A Delsarte–Yudin test of an eigenspace embedding of the U3(3) graph with all antipodes as a ground state of −ln r on S²⁰

N = 72 classical particles lie on the unit sphere in ℝ²¹, and r is the chord between two. The energy E sums −ln r over all 2556 pairs, and E₀ is its minimum. The candidate is the vertices of the U3(3) graph, which is distance-regular with intersection array {14, 9; 1, 6}, projected on the eigenspace 2 of its adjacency matrix and normalized, together with their negatives.

Bounds are rounded outwards (lower ones down, upper ones up). Unlike other decimals, differences from a bound (also as percentages) use its printed value, and shares of the slack are rounded so that they add up.

A vertex has 14, 21 others at graph distances 1, 2. The eigenvalue equation for the inner products t_i at distance i reads 14t₁ = 2, 1 + 4t₁ + 9t₂ = 2t₁, so they are 1/7, −1/7. Their squares sum to 12/7 over all vertices, which confirms the dimension 36/(12/7) = 21. The negatives repeat each count with the opposite sign.

With t = x·y = 1 − r²/2, a pair has f(t) = −½ ln(2 − 2t). The zonal polynomials of S²⁰ are P₁ = t, P₂ = (21t² − 1)/20, P₃ = (23t³ − 3t)/20, P₄ = (575t⁴ − 138t² + 3)/440, … Decimals are calculated from unrounded values, and then rounded.
t | partners n | f | P₂ | P₃ | P₄
−1 | 1 | −0.6931472 | 1 | −1 | 1
−1/7 | 35 | −0.4133393 | −1/35 | 31/1715 | 127/132055
1/7 | 35 | −0.2694983 | −1/35 | −31/1715 | 127/132055
So E/N = ½ Σ n f = −12.29623. The candidate's structure factors S_k = 1 + Σ n P_k are S₁ = 0, S₂ = 0, S₃ = 0, S₄ = 7800/3773, so it's a 3-design. Any configuration's S_k are sums of squares, and for h = Σ c_k P_k,
2E/N = 72c₀ − h(1) + Σ n (f − h) + Σ_(k≥1) c_k S_k.
A bound needs h ≤ f and c₁, c₂, … ≥ 0.

Interpolating f at its own −1, −1/7, −1/7, 1/7, 1/7 gives Newton coefficients −0.6931472, 0.3264425, 0.129567, 0.0885812, 0.07197599, and h = −0.3341372 + 0.5222405 P₁ + 0.2567093 P₂ + 0.1485561 P₃ + 0.05507728 P₄. It proves E₀/N ≥ −12.3532, and misses the candidate by (c₄S₄)/2 ≈ 0.057.

In an ideal 3-design, the 71 partners would have Σt = −1, Σt² = 17/7, Σt³ = −1. Gauss quadrature puts them at the roots of 35t² + 14t − 1, that is at −0.4619, 0.0619, with weights 10.3, 60.7. Let h touch f nearby. The divided differences of f at −6/13, −6/13, 1/15, 1/15 are
order 0: −0.5363184, −0.5363184, −0.3120772, −0.3120772
order 1: 0.3421053, 0.4245344, 0.5357143
order 2: 0.1560552, 0.2104862
order 3: 0.103049
Newton's products expand as
t + 6/13 = 6/13 + P₁
(t + 6/13)² = 925/3549 + (12/13) P₁ + (20/21) P₂
(t + 6/13)²(t − 1/15) = 283/10647 + (5479/19435) P₁ + (668/819) P₂ + (20/23) P₃
So h = −0.3350109 + 0.5152072 P₁ + 0.2326737 P₂ + 0.08960786 P₃. The slack f − h = (t + 6/13)²(t − 1/15)² f⁽⁴⁾(ξ)/24 is nonnegative, like every derivative of f. Hence E₀/N ≥ (72c₀ − h(1))/2 ≈ (72 × (−0.3350109) − 0.5024779)/2, and
−12.3117 ≤ E₀/N ≤ −12.2962.

These bounds differ by 0.0155, which is 3.5% of the 0.448 saved over random positions. Of the slack, 45.5% comes from t = −1, 34.2% from t = −1/7 and 20.3% from t = 1/7. The candidate is not a ground state: numerical descent reaches a verified E/N ≤ −12.3045, which is below the candidate's E/N by 0.00827, or 53% of the gap. So −12.3117 ≤ E₀/N ≤ −12.3045.

Lower degrees give −12.56 (degree 1, contacts at −0.014) and −12.366 (degree 2, contacts at −1, 0.02).